Beyond T2 with three-electron density matrices: thiirene (C₂H₂S) with C–S at 2.6 Å, (8e, 8o)

The model geometry is planar C2v, with these bond lengths in Å: C1–C2 1.28; each C–S 1.84; C1–H1, C2–H2 1.08. Angle: H1–C1–C2 152°. From there C1–S and C2–S are set to 2.6 Å, with the other exactly given coordinates fixed. H is the Coulomb Hamiltonian of 8 electrons in the 8 natural orbitals of a ¹A₁ CASSCF/def2-SVP solution, with 11 inner orbitals (6 a₁, 2 b₁, 3 b₂) kept full. This finite model is defined by its integrals in double precision, and its lower bounds say nothing about the continuum.

Orbitals (C2v labels; main atomic weights):
1 (a₁): σ(C1–C2); C 2p 64%, C 2s 34%
2 (b₁): π(C1–C2); C 2p 100%
3 (b₂): S 3p
4 (a₁): σ(C–S); C 2p 73%, S 3p 21%
5 (a₁): σ*(C–S); S 3p 78%, C 2p 18%
6 (b₂): mixed; C 2p 77%, S 3p 10%
7 (a₂): π*(C1–C2); C 2p 99%
8 (b₂): σ*(C1–C2); C 2s 58%, C 2p 40%

The determinant Φ with occupations |22220000⟩ lies at −474.0346 hartree. E is H's lowest singlet eigenvalue, in millihartree (mEh) from there, and −E will be called the correlation energy. How much of the gap that the two-electron conditions leave do the four three-electron conditions close, and which of them matter?

Energy bounds are rounded outwards (lower ones down, upper ones up). The gaps and percentages that follow come from the printed numbers, except the last sentence's shares, which are rounded to add up to 100%.

⟨H⟩ is linear in the one- and two-electron density matrices (the moments), so its minimum under conditions that every state obeys is a lower bound, here certified in interval arithmetic. The minimizing moments are called the optimum. With annihilators a, occupations n = a†a and their total N, ⟨B†B⟩ ≥ 0 for any linear combination B of monomials aa (D), a†a† (Q) or a†a (G). For aaa (T1) or a†aa (T2), the three-electron terms cancel in ⟨B†B + BB†⟩ ≥ 0. The moments are spin-invariant, and obey the sum rules ⟨X(N − 8)⟩ = ⟨XS_z⟩ = 0 for X = 1 or a†a.

Full CI (480 ¹A₁ functions) gives a state Ψ with the leading weights |22220000⟩ 0.849, |22111100⟩ 0.044, |20220020⟩ 0.020, |22022000⟩ 0.020, |21210110⟩ 0.017, |22200200⟩ 0.015. Ψ proves E ≤ −134.715 and is numerically exact, so a lower bound's gap to that is its own slack. With two-electron moments alone:
conditions | E ≥ | gap | gap over −E | seconds
DQG | −158.3 | 23.585 | 18% | 0.2
DQG+T1 | −143.92 | 9.205 | 6.8% | 0.4
DQG+T1+T2 | −136.630 | 1.915 | 1.4% | 2.1

T1 and T2 each ask only that a sum of two squares be positive. With three-electron moments as further unknowns, each square can be held positive alone: ⟨B†B⟩ ≥ 0 for B of type aaa (D3) and a†a†a† (Q3), which add up to T1, and a†aa (E3) and a†a†a (F3), which add up to T2. The sum rules, now also with X = a†a†aa, tie the 56 electron triples to the 28 pairs. The unknowns grow from 334 to 4,418, and the new conditions are matrices of these sizes, by spatial symmetry.
operators | a₁ | a₂ | b₁ | b₂
D3, Q3, spin 1/2 | 47 | 37 | 37 | 47
D3, Q3, spin 3/2 | 13 | 15 | 15 | 13
E3, F3, spin 1/2 | 144 | 112 | 112 | 144
E3, F3, spin 3/2 | 60 | 52 | 52 | 60

Each line below adds some of them to DQG+T1+T2. An eigenvalue is the least value of a condition's mean square over B with coefficients of norm 1, and the last column has those below −10⁻⁵ of the conditions left out, at the optimum found. That optimum is uncertified. Its three-electron moments do not enter ⟨H⟩ and need not be unique, so one violated inequality can sometimes be mended at no cost, even where the whole condition cannot.
added | E ≥ | gap over −E | share of the DQG+T1+T2 gap closed | seconds | eigenvalues
D3 and Q3 | −136.622 | 1.4% | 0.4% | 64 | E3 −0.0097, F3 −0.011
E3 | −135.349 | 0.47% | 67% | 63 | D3 −0.00014, Q3 −0.00084, F3 −0.0017
F3 | −135.495 | 0.58% | 59% | 61 | D3 −0.0014, Q3 −0.00029, E3 −0.0024
E3 and F3 | −134.967 | 0.19% | 87% | 69 | D3 −0.00006, Q3 −0.00015
all four | −134.941 | 0.17% | 88% | 73 | –

With D3 and Q3, the optimum violates F3, for example on orbitals 1 [σ(C1–C2)] and 5 [σ*(C–S)]. For B = a†₁↑a†₅↑a₅↓, B†B = (1−n₁↑)(1−n₅↑)n₅↓ = n₅↓ − n₁↑n₅↓ − n₅↑n₅↓ + n₁↑n₅↑n₅↓ has the mean 0.0003 in Ψ, but −0.0005 in that optimum. T2 lets this pass, because the optimum's ⟨BB†⟩ is about 0.029, which makes up for it. Imposing this inequality alone gains next to nothing.

With E3, the optimum violates F3, for example on orbitals 1 [σ(C1–C2)], 2 [π(C1–C2)], 4 [σ(C–S)], 7 [π*(C1–C2)] and 8 [σ*(C1–C2)]. Take B₁ = a†₄↑a†₈↑a₇↓ and B₂ = a†₁↑a†₄↑a₂↓.
rounded mean of | Ψ | optimum
B₁†B₁ = (1−n₄↑)n₇↓(1−n₈↑) = n₇↓ − n₄↑n₇↓ − n₇↓n₈↑ + n₄↑n₇↓n₈↑ | 0.00838 | 0.00877
B₂†B₂ = (1−n₁↑)n₂↓(1−n₄↑) | 0.00060 | 0.00039
B₁†B₂ = −(1−n₄↑)a†₁↑a†₇↓a₈↑a₂↓ | 0.00191 | 0.00195
In the last column the cross term's size exceeds the Cauchy–Schwarz limit √(0.00877×0.00039) = 0.00185. For B = B₁ − 4B₂, ⟨B†B⟩ = 0.00877 + 16×0.00039 − 8×0.00195 = −0.00059, against 0.00270 in Ψ. T2 lets this pass, because the optimum's ⟨BB†⟩ is about 0.37, which makes up for it. Imposing this 2×2 block alone gains next to nothing.

With F3, the optimum violates E3, for example on orbitals 5 [σ*(C–S)] and 8 [σ*(C1–C2)]. For B = a†₅↓a₈↑a₅↑, B†B = n₅↑(1−n₅↓)n₈↑ = n₅↑n₈↑ − n₅↑n₅↓n₈↑ has the mean 0.00022 in Ψ, but −0.00014 in that optimum. T2 lets this pass, because the optimum's ⟨BB†⟩ is about 0.026, which makes up for it. Imposing this inequality alone gains next to nothing.

The optima can be compared with Ψ. In this selection, n with no arrow counts both spins, and S is an orbital's spin.
rounded mean of | Ψ | all four | DQG+T1+T2 | DQG
n₁ | 1.982 | 1.982 | 1.982 | 1.979
n₂ | 1.922 | 1.921 | 1.917 | 1.892
n₃ | 1.899 | 1.897 | 1.888 | 1.839
n₄ | 1.876 | 1.876 | 1.870 | 1.855
n₅ | 0.113 | 0.115 | 0.124 | 0.183
n₆ | 0.113 | 0.113 | 0.119 | 0.134
n₇ | 0.077 | 0.077 | 0.081 | 0.097
n₈ | 0.019 | 0.019 | 0.019 | 0.022
a†₇↑a†₇↓a₂↓a₂↑ | −0.149 | −0.149 | −0.151 | −0.155
a†₅↑a†₅↓a₃↓a₃↑ | −0.143 | −0.143 | −0.142 | −0.127
a†₆↑a†₆↓a₄↓a₄↑ | −0.126 | −0.126 | −0.124 | −0.129
S₄·S₅ | −0.027 | −0.028 | −0.028 | −0.041
S₃·S₆ | −0.027 | −0.028 | −0.030 | −0.049

So −134.941 ≤ E ≤ −134.715. The three-electron conditions divide the gap by about 1.915/0.226 = 8.5, for 35 times the run time. What is left is the sum of the certificate's squares in Ψ. In the one found, before rounding, E3 holds 47%, F3 holds 47%, Q3 holds 4% and the others 2%.